The anatomy of a DQG certificate for singlet ozone (O₃), (6e, 6o)

The model geometry, chosen for the singlet, is C2v, with these bond lengths in Å: O1–O2, O2–O3 1.23. Angle: O1–O2–O3 119°. H is the Coulomb Hamiltonian of 6 electrons in the 6 natural orbitals of a ¹A₁ CASSCF/def2-SVP solution, with 9 inner orbitals (5 a₁, 1 b₁, 3 b₂) kept full. This finite model is defined by its integrals in double precision, and its lower bounds say nothing about the continuum.

Orbitals (C2v labels; main atomic weights):
1 (a₁): σ(O–O); O2 2p 50%, O1/O3 2p 42%
2 (b₂): σ(O–O); O1/O3 2p 55%, O2 2p 43%
3 (a₂): nonbonding π; O1/O3 2p 100%
4 (b₁): π*(O–O); O1/O3 2p 72%, O2 2p 26%
5 (a₁): σ*(O–O); O1/O3 2p 48%, O2 2s 20%
6 (b₂): σ*(O–O); O2 2p 42%, O1/O3 2p 40%

The determinant Φ with occupations |222000⟩ lies at −224.0511 hartree. E is H's lowest singlet eigenvalue, in millihartree (mEh) from there, and −E will be called the correlation energy. Which spin and symmetry blocks of the D, Q and G conditions carry the lower bound, and which squares hold its slack?

Energy bounds are rounded outwards (lower ones down, upper ones up). The gaps and percentages that follow come from the printed numbers, except the channels' shares in Φ and Ψ, which are rounded to add up to 100%.

⟨H⟩ is linear in the one- and two-electron density matrices (the moments), so its minimum under conditions that every state obeys is a lower bound, here certified in interval arithmetic. The minimizing moments are called the optimum. With annihilators a, occupations n = a†a and their total N, ⟨B†B⟩ ≥ 0 for any linear combination B of monomials aa (D), a†a† (Q) or a†a (G). For aaa (T1) or a†aa (T2), the three-electron terms cancel in ⟨B†B + BB†⟩ ≥ 0. T2′ is ⟨B†B + CC†⟩ ≥ 0, where C is of type a†aa and B adds single annihilators to it. The moments are spin-invariant, and obey the sum rules ⟨X(N − 6)⟩ = ⟨XS_z⟩ = 0 for X = 1 or a†a. So the 6 electrons form 6 singlet and 9 triplet pairs, as do the 6 holes. The singlet operators are P(p,q) = (a_p↑a_q↓ + a_q↑a_p↓)/√2, P(p,p) = a_p↑a_p↓ and C(p,q) = (a†_p↑a_q↑ + a†_p↓a_q↓)/√2, and the triplets are represented by R(p,q) = a_p↑a_q↑ and M(p,q) = a†_p↑a_q↓. Each condition thus splits into a singlet and a triplet channel, which are matrices with a row for each operator.

Full CI (52 ¹A₁ functions) gives a state Ψ with the leading weights |222000⟩ 0.839, |220200⟩ 0.125, |112011⟩ 0.0089, |211110⟩ 0.0073, |022020⟩ 0.0055, |202002⟩ 0.0044 and occupations 1.971, 1.967, 1.731, 0.269, 0.036, 0.026. Ψ proves E ≤ −180.405 and is numerically exact, so a lower bound's gap to that is its own slack. DQG gives E ≥ −191.40 in 0.06 s, a gap of 10.995 mEh, or 6.1% of the correlation energy.

The multipliers found write H − L = Σ w B†B, with L the bound and w ≥ 0 in mEh, up to the sum rules and the spin average. So in Φ the squares add up to −L = 191.4 mEh. These are the largest, with the leading terms of each normalized B (all such details are uncertified).
block | terms of B that annihilate Φ | its other terms | w | ⟨B†B⟩ in Φ | product
G singlet B₂ | 0.45 C(2,5) − 0.44 C(5,6) − 0.38 C(3,4) + … | −0.22 C(4,3) + 0.06 C(5,2) + 0.04 C(6,1) | 1569 | 0.053 | 83.2
G singlet A₁ | 0.67 C(2,6) + 0.64 C(1,5) − 0.15 C(4,4) + … | −0.22 C(3,3) + 0.11 C(5,1) + 0.11 C(1,1) + 0.11 C(6,2) + 0.10 C(2,2) | 1494 | 0.024 | 35.9
G singlet B₂ | 0.81 C(3,4) − 0.28 C(1,2) − 0.27 C(5,6) + … | 0.26 C(4,3) − 0.06 C(5,2) + … | 271 | 0.074 | 20.1
G triplet A₁ | 0.73 M(2,6) + 0.66 M(1,5) + … | −0.10 M(5,1) − 0.09 M(6,2) | 721 | 0.018 | 13.0
That is 80% of the sum.

In Ψ they add up to the gap, and the bound would be exact if every B annihilated Ψ. These are the largest there.
block | terms of B that annihilate Φ | its other terms | w | ⟨B†B⟩ in Ψ | product
G singlet B₂ | 0.45 C(2,5) − 0.44 C(5,6) − 0.38 C(3,4) + … | −0.22 C(4,3) + 0.06 C(5,2) + 0.04 C(6,1) | 1569 | 0.00099 | 1.55
G singlet B₂ | 0.81 C(3,4) − 0.28 C(1,2) − 0.27 C(5,6) + … | 0.26 C(4,3) − 0.06 C(5,2) + … | 271 | 0.0056 | 1.52
G singlet A₁ | 0.67 C(2,6) + 0.64 C(1,5) − 0.15 C(4,4) + … | −0.22 C(3,3) + 0.11 C(5,1) + 0.11 C(1,1) + 0.11 C(6,2) + 0.10 C(2,2) | 1494 | 0.00059 | 0.881
G singlet B₁ | 0.88 C(4,5) − 0.31 C(3,2) − 0.24 C(3,6) + … | none above 0.01 | 75.9 | 0.011 | 0.835
That is 44% of the sum.

Each channel's share of those two sums, over all its squares before rounding, and the bound without it:
channel | rows | in Φ | in Ψ | E ≥ without it | factor on the gap
D singlet | 21 | 3% | 6% | −195.99 | ×1.42
D triplet | 15 | < 1% | 1% | −191.44 | ×1.00
Q singlet | 21 | 3% | 7% | −193.86 | ×1.22
Q triplet | 15 | < 1% | 1% | −191.45 | ×1.00
G singlet | 36 | 78% | 66% | −632 | ×41.1
G triplet | 36 | 16% | 19% | −200.21 | ×1.80

Without the G singlet, the optimum violates G, for example on orbitals 1 [σ(O–O)], 3 [nonbonding π], 4 [π*(O–O)] and 6 [σ*(O–O)]. Take B₁ = a†₄↑a₃↑, B₂ = a†₃↓a₄↓ and B₃ = a†₁↑a₆↑.
rounded mean of | Ψ | optimum
B₁†B₁ = n₃↑(1−n₄↑) = n₃↑ − n₃↑n₄↑ | 0.865 | 0.820
B₂†B₂ = (1−n₃↓)n₄↓ = n₄↓ − n₃↓n₄↓ | 0.134 | 0.180
B₃†B₃ = (1−n₁↑)n₆↑ = n₆↑ − n₁↑n₆↑ | 0.004 | 0.099
B₁†B₂ = a†₃↑a₄↑a†₃↓a₄↓ = a†₃↑a†₃↓a₄↓a₄↑ | −0.332 | −0.384
B₁†B₃ = a†₃↑a₄↑a†₁↑a₆↑ = −a†₁↑a†₃↑a₆↑a₄↑ | 0.020 | 0.264
B₂†B₃ = a†₄↓a₃↓a†₁↑a₆↑ = −a†₁↑a†₄↓a₆↑a₃↓ | −0.008 | 0.032
For B = B₁ + B₂ − B₃, the last column gives ⟨B†B⟩ = 0.820 + 0.180 + 0.099 − 2×0.384 − 2×0.264 − 2×0.032 = −0.261, against 0.315 in Ψ.

Without the G triplet, the optimum violates G, for example on orbitals 3 [nonbonding π] and 4 [π*(O–O)]. Take B₁ = a†₄↑a₄↓ and B₂ = a†₃↑a₃↓.
rounded mean of | Ψ | optimum
B₁†B₁ = (1−n₄↑)n₄↓ = n₄↓ − n₄↑n₄↓ | 0.005 | 0.003
B₂†B₂ = (1−n₃↑)n₃↓ = n₃↓ − n₃↑n₃↓ | 0.005 | 0.003
B₁†B₂ = a†₄↓a₄↑a†₃↑a₃↓ = a†₃↑a†₄↓a₄↑a₃↓ | −0.004 | −0.007
In the last column the cross term's size exceeds the Cauchy–Schwarz limit √(0.003×0.003) = 0.003. For B = B₁ + B₂, ⟨B†B⟩ = 0.003 + 0.003 − 2×0.007 = −0.008, against 0.002 in Ψ.

Without the D singlet, the optimum violates D, for example on orbitals 3 [nonbonding π], 4 [π*(O–O)] and 6 [σ*(O–O)]. Take B₁ = a₃↓a₃↑, B₂ = a₄↓a₄↑ and B₃ = a₆↓a₆↑.
rounded mean of | Ψ | optimum
B₁†B₁ = n₃↑n₃↓ | 0.860 | 0.861
B₂†B₂ = n₄↑n₄↓ | 0.129 | 0.136
B₃†B₃ = n₆↑n₆↓ | 0.006 | 0.002
B₁†B₂ = a†₃↑a†₃↓a₄↓a₄↑ | −0.332 | −0.335
B₁†B₃ = a†₃↑a†₃↓a₆↓a₆↑ | −0.004 | −0.047
B₂†B₃ = a†₄↑a†₄↓a₆↓a₆↑ | 0.002 | −0.020
For B = B₁ + 2B₂ + 2B₃, the last column gives ⟨B†B⟩ = 0.861 + 4×0.136 + 4×0.002 − 4×0.335 − 4×0.047 − 8×0.020 = −0.275, against 0.072 in Ψ.

Without the Q singlet, the optimum violates Q, for example on orbitals 1 [σ(O–O)], 3 [nonbonding π] and 4 [π*(O–O)]. Take B₁ = a†₄↑a†₄↓, B₂ = a†₃↑a†₃↓ and B₃ = a†₁↑a†₁↓.
rounded mean of | Ψ | optimum
B₁†B₁ = (1−n₄↑)(1−n₄↓) = 1 − n₄↑ − n₄↓ + n₄↑n₄↓ | 0.860 | 0.863
B₂†B₂ = (1−n₃↑)(1−n₃↓) = 1 − n₃↑ − n₃↓ + n₃↑n₃↓ | 0.129 | 0.131
B₃†B₃ = (1−n₁↑)(1−n₁↓) = 1 − n₁↑ − n₁↓ + n₁↑n₁↓ | 0.007 | 0.004
B₁†B₂ = a₄↓a₄↑a†₃↑a†₃↓ = a†₃↑a†₃↓a₄↓a₄↑ | −0.332 | −0.332
B₁†B₃ = a₄↓a₄↑a†₁↑a†₁↓ = a†₁↑a†₁↓a₄↓a₄↑ | −0.005 | −0.058
B₂†B₃ = a₃↓a₃↑a†₁↑a†₁↓ = a†₁↑a†₁↓a₃↓a₃↑ | 0.002 | −0.003
For B = B₁ + 2B₂ + 2B₃, the last column gives ⟨B†B⟩ = 0.863 + 4×0.131 + 4×0.004 − 4×0.332 − 4×0.058 − 8×0.003 = −0.181, against 0.072 in Ψ.

Dropping a single symmetry block of G gives these lower bounds, and factors on the gap.
symmetry | rows | singlet | triplet
A₁ | 10 | −324.3 (×13.1) | −197.97 (×1.60)
A₂ | 8 | −191.92 (×1.05) | −191.40 (×1.00)
B₁ | 8 | −192.29 (×1.08) | −191.40 (×1.00)
B₂ | 10 | −500 (×29.1) | −195.74 (×1.39)

Adding three-index channels to DQG, one at a time:
added | rows | E ≥ | gap closed | seconds
T1 doublet | 70 | −185.43 | 54% | 0.09
T1 quartet | 20 | −190.74 | 6.0% | 0.07
T2′ doublet | 222 | −181.179 | 93% | 0.2
T2′ quartet | 90 | −185.39 | 55% | 0.09
all four | 402 | −181.179 | 93% | 0.3